Three-index conditions on a few orbitals: HBAs with B–As at 2.7 Å, (9e, 9o)

The model geometry is linear, with these bond lengths in Å: B–As 1.83; B–H 1.20. From there B–As is set to 2.7 Å, the pieces moving rigidly. H is the Coulomb Hamiltonian of 9 electrons in the 9 natural orbitals of a ²B₁ CASSCF/cc-pVDZ solution, with 15 inner orbitals (8 a₁, 1 a₂, 3 b₁, 3 b₂) kept full. This finite model is defined by its integrals in double precision, and its lower bounds say nothing about the continuum.

Orbitals (C2v labels; main atomic weights):
1 (a₁): As 4sσ
2 (a₁): σ(B–H); H 1s 47%, B 2s 31%
3 (a₁): σ(B–As); As 4p 42%, B 2s 29%
4 (b₂): π(B–As); As 4p 68%, B 2p 32%
5 (b₁): As 4pπ
6 (b₂): π*(B–As); B 2p 67%, As 4p 32%
7 (a₁): σ*(B–As); As 4p 57%, B 2s 25%
8 (b₁): B 2pπ
9 (a₁): σ*(B–H); H 1s 49%, B 2p 35%

The determinant Φ with occupations |222210000⟩ and unpaired spins up lies at −2259.2173 hartree. E is H's lowest doublet eigenvalue, in millihartree (mEh) from there, and −E will be called the correlation energy. On which orbitals must T1 and T2′ be imposed to mend the DQG lower bound?

Energy bounds are rounded outwards (lower ones down, upper ones up). The gaps and percentages that follow come from the printed numbers.

⟨H⟩ is linear in the one- and two-electron density matrices (the moments), so its minimum under conditions that every state obeys is a lower bound, here certified in interval arithmetic. The minimizing moments are called the optimum. With annihilators a, occupations n = a†a and their total N, ⟨B†B⟩ ≥ 0 for any linear combination B of monomials aa (D), a†a† (Q) or a†a (G). For aaa (T1) or a†aa (T2), the three-electron terms cancel in ⟨B†B + BB†⟩ ≥ 0. T2′ is ⟨B†B + CC†⟩ ≥ 0, where C is of type a†aa and B adds single annihilators to it. With S_z = S = 1/2, the sum rules are ⟨X(N↑ − 5)⟩ = ⟨X(N↓ − 4)⟩ = ⟨XS₊⟩ = 0 for X = 1 or a†a.

Full CI (2,200 ²B₁ functions) gives a state Ψ with the leading weights |222210000⟩ 0.706, |222012000⟩ 0.080, |222111000⟩ 0.068, |221111100⟩ 0.052, |220210200⟩ 0.019, |220012200⟩ 0.0097 and occupations 1.993, 1.975, 1.831, 1.658, 0.989, 0.346, 0.160, 0.030, 0.019. Another doublet lies only about 15 mEh higher, so an optimum may resemble a mixture of states more than Ψ. Ψ proves E ≤ −133.22 and is numerically exact, so a lower bound's gap to that is its own slack. DQG gives E ≥ −160.9 in 1.2 s, a gap of 27.68 mEh, or 21% of the correlation energy.

Restricted to k orbitals, T1 and T2′ are matrices with one row for each operator, or C(2k,3) + 2k C(2k,2) + 2k rows. The DQG optimum, with (uncertified) occupations 1.982, 1.955, 1.820, 1.554, 1.086, 0.318, 0.169, 0.086, 0.030, violates them by over 10⁻⁵ on 21 of the 36 pairs, 82 of the 84 triples and 126 of the 126 quadruples of orbitals. An eigenvalue is the least value of a condition's mean square over B with coefficients of norm 1. Each line below adds the conditions on one of the most violated sets to DQG, or on all sets of a size at once, as separate matrices.
orbitals | rows | lowest eigenvalue | E ≥ | DQG gap closed
{5,8} | 32 | −0.014 | −160.8 | 0.4%
{4,6} | 32 | −0.010 | −160.9 | 0%
{3,5,7} | 116 | −0.018 | −160.7 | 0.7%
{3,4,6} | 116 | −0.016 | −160.6 | 1.1%
{3,5,8} | 116 | −0.015 | −160.7 | 0.7%
{3,4,6,7} | 288 | −0.024 | −159.8 | 4.0%
{3,5,7,8} | 288 | −0.023 | −159.6 | 4.7%
{2,3,5,7} | 288 | −0.022 | −160.4 | 1.8%
{3,4,5,6} | 288 | −0.022 | −160.4 | 1.8%
all pairs | 1152 | – | −160.6 | 1.1%

Now grow the best of those quadruples, 3 [σ(B–As)], 5 [As 4pπ], 7 [σ*(B–As)] and 8 [B 2pπ], by adding each time the orbital that exposes the lowest eigenvalue. The DQG optimum violates T1 on the set. For B = a₈↑a₅↓a₅↑ (braces are anticommutators), {B†, B} = n₅↑n₅↓n₈↑ + (1−n₅↑)(1−n₅↓)(1−n₈↑) = 1 − n₅↑ − n₅↓ − n₈↑ + n₅↑n₅↓ + n₅↑n₈↑ + n₅↓n₈↑ has the mean 0.003 in Ψ, but −0.013 in that optimum.
The DQG optimum violates T2′ on the set. Take B₁ = a†₇↑a₈↑a₅↓ and B₂ = a†₃↑a₅↓a₅↑.
rounded mean of | Ψ | DQG
{B₁†, B₁} = n₅↓(1−n₇↑)n₈↑ + (1−n₅↓)n₇↑(1−n₈↑) = n₇↑ − n₅↓n₇↑ + n₅↓n₈↑ − n₇↑n₈↑ | 0.075 | 0.072
{B₂†, B₂} = (1−n₃↑)n₅↑n₅↓ + n₃↑(1−n₅↑)(1−n₅↓) | 0.012 | −0.004
{B₁†, B₂} = −[n₅↓ + (1−n₅↓)]a†₃↑a†₈↑a₇↑a₅↑ = −a†₃↑a†₈↑a₇↑a₅↑ | 0.019 | 0.031
The last column's −0.004 for B₂ is already impossible, and the cross term makes it worse. For B = B₁ − 2B₂, ⟨B†B + BB†⟩ = 0.072 − 4×0.004 − 4×0.031 = −0.068, against 0.047 in Ψ. With 288 rows on {3,5,7,8} (1.3 s), E ≥ −159.6: 4.7% of the DQG gap is closed.

Adding orbital 1, 2, 4, 6 or 9 would expose an eigenvalue of −0.010, −0.014, −0.0082, −0.015 or −0.0076, so 6 [π*(B–As)] is next. The previous optimum violates T1 on the enlarged set. Take B₁ = a₈↓a₆↓a₅↑, B₂ = a₇↓a₆↑a₃↓ and B₃ = a₇↓a₆↓a₃↑, with {B₁†, B₂} = 0.
rounded mean of | Ψ | optimum
{B₁†, B₁} = n₅↑n₆↓n₈↓ + (1−n₅↑)(1−n₆↓)(1−n₈↓) = 1 − n₅↑ − n₆↓ − n₈↓ + n₅↑n₆↓ + n₅↑n₈↓ + n₆↓n₈↓ | 0.06154 | 0.06760
{B₂†, B₂} = n₃↓n₆↑n₇↓ + (1−n₃↓)(1−n₆↑)(1−n₇↓) | 0.03261 | 0.01365
{B₃†, B₃} = n₃↑n₆↓n₇↓ + (1−n₃↑)(1−n₆↓)(1−n₇↓) | 0.01178 | 0.00861
{B₁†, B₃} = [n₆↓ + (1−n₆↓)]a†₅↑a†₈↓a₇↓a₃↑ = a†₅↑a†₈↓a₇↓a₃↑ | −0.00321 | −0.00932
{B₂†, B₃} = [n₇↓ + (1−n₇↓)]a†₃↓a†₆↑a₆↓a₃↑ = a†₃↓a†₆↑a₆↓a₃↑ | 0.00579 | 0.01067
For B = B₁ − 4B₂ + 5B₃, the last column gives ⟨B†B + BB†⟩ = 0.06760 + 16×0.01365 + 25×0.00861 − 10×0.00932 − 40×0.01067 = −0.01875, against 0.61410 in Ψ.
The previous optimum violates T2′ on the enlarged set. Take B₁ = a†₆↑a₇↑a₃↑ and B₂ = a†₆↓a₇↑a₃↓.
rounded mean of | Ψ | optimum
{B₁†, B₁} = n₃↑(1−n₆↑)n₇↑ + (1−n₃↑)n₆↑(1−n₇↑) = n₆↑ − n₃↑n₆↑ + n₃↑n₇↑ − n₆↑n₇↑ | 0.0330 | 0.0107
{B₂†, B₂} = n₃↓(1−n₆↓)n₇↑ + (1−n₃↓)n₆↓(1−n₇↑) | 0.0118 | 0.0062
{B₁†, B₂} = −[n₇↑ + (1−n₇↑)]a†₃↑a†₆↓a₆↑a₃↓ = −a†₃↑a†₆↓a₆↑a₃↓ | −0.0058 | −0.0107
In the last column the cross term's size exceeds the Cauchy–Schwarz limit √(0.0107×0.0062) = 0.0081. For B = B₁ + B₂, ⟨B†B + BB†⟩ = 0.0107 + 0.0062 − 2×0.0107 = −0.0045, against 0.0332 in Ψ. With 580 rows on {3,5,6,7,8} (1.5 s), E ≥ −159.2: 6.1% of the DQG gap is closed.

Adding orbital 1, 2, 4 or 9 would expose an eigenvalue of −0.011, −0.017, −0.028 or −0.0077, so 4 [π(B–As)] is next. The previous optimum violates T1 on the enlarged set. Take B₁ = a₆↓a₆↑a₅↓, B₂ = a₅↓a₄↓a₄↑ and B₃ = a₆↑a₅↓a₄↓.
rounded mean of | Ψ | optimum
{B₁†, B₁} = n₅↓n₆↑n₆↓ + (1−n₅↓)(1−n₆↑)(1−n₆↓) = 1 − n₅↓ − n₆↑ − n₆↓ + n₅↓n₆↑ + n₅↓n₆↓ + n₆↑n₆↓ | 0.752 | 0.712
{B₂†, B₂} = n₄↑n₄↓n₅↓ + (1−n₄↑)(1−n₄↓)(1−n₅↓) | 0.108 | 0.086
{B₃†, B₃} = n₄↓n₅↓n₆↑ + (1−n₄↓)(1−n₅↓)(1−n₆↑) | 0.048 | 0.058
{B₁†, B₂} = [n₅↓ + (1−n₅↓)]a†₆↑a†₆↓a₄↓a₄↑ = a†₆↑a†₆↓a₄↓a₄↑ | −0.259 | −0.233
{B₁†, B₃} = [n₅↓n₆↑ − (1−n₅↓)(1−n₆↑)]a†₆↓a₄↓ = −(1 − n₅↓ − n₆↑)a†₆↓a₄↓ | 0.117 | 0.095
{B₂†, B₃} = [n₄↓n₅↓ − (1−n₄↓)(1−n₅↓)]a†₄↑a₆↑ = −(1 − n₄↓ − n₅↓)a†₄↑a₆↑ | −0.057 | −0.063
For B = B₁ + 4B₂ + 2B₃, the last column gives ⟨B†B + BB†⟩ = 0.712 + 16×0.086 + 4×0.058 − 8×0.233 + 4×0.095 − 16×0.063 = −0.172, against 0.156 in Ψ.
The previous optimum violates T2′ on the enlarged set. Take B₁ = a†₈↑a₆↓a₅↓, B₂ = a†₈↑a₈↓a₄↓ and B₃ = a†₈↑a₅↓a₄↓.
rounded mean of | Ψ | optimum
{B₁†, B₁} = n₅↓n₆↓(1−n₈↑) + (1−n₅↓)(1−n₆↓)n₈↑ = n₈↑ + n₅↓n₆↓ − n₅↓n₈↑ − n₆↓n₈↑ | 0.0151 | 0.0327
{B₂†, B₂} = n₄↓(1−n₈↑)n₈↓ + (1−n₄↓)n₈↑(1−n₈↓) | 0.0070 | 0.0142
{B₃†, B₃} = n₄↓n₅↓(1−n₈↑) + (1−n₄↓)(1−n₅↓)n₈↑ | 0.0134 | 0.0033
{B₁†, B₂} = [(1−n₈↑) + n₈↑]a†₅↓a†₆↓a₈↓a₄↓ = a†₅↓a†₆↓a₈↓a₄↓ | −0.0005 | 0.0147
{B₁†, B₃} = −[n₅↓(1−n₈↑) − (1−n₅↓)n₈↑]a†₆↓a₄↓ = −(n₅↓ − n₈↑)a†₆↓a₄↓ | 0.0049 | 0.0073
{B₂†, B₃} = [n₄↓(1−n₈↑) − (1−n₄↓)n₈↑]a†₈↓a₅↓ = (n₄↓ − n₈↑)a†₈↓a₅↓ | −0.0015 | −0.0065
For B = B₁ − B₂ − 2B₃, the last column gives ⟨B†B + BB†⟩ = 0.0327 + 0.0142 + 4×0.0033 − 2×0.0147 − 4×0.0073 − 4×0.0065 = −0.0245, against 0.0511 in Ψ. With 1,024 rows on {3,4,5,6,7,8} (2.0 s), E ≥ −155.7: 19% of the DQG gap is closed.

Adding orbital 1, 2 or 9 would expose an eigenvalue of −0.015, −0.026 or −0.0098, so 2 [σ(B–H)] is next. With 1,652 rows on {2,3,4,5,6,7,8} (3.4 s), E ≥ −150.49: 38% of the DQG gap is closed.

Adding orbital 1 or 9 would expose an eigenvalue of −0.018 or −0.015, so 1 [As 4sσ] is next. With 2,496 rows on {1,2,3,4,5,6,7,8} (7.1 s), E ≥ −145.34: 56% of the DQG gap is closed.

Orbital 9 [σ*(B–H)] comes last. With 3,588 rows on {1,2,3,4,5,6,7,8,9} (18 s), E ≥ −135.63: 91% of the DQG gap is closed, and 2.41 mEh (1.8% of the correlation energy) is left.

So 8 of the 9 orbitals, with 70% of the rows, bring 62% of what all 9 gain.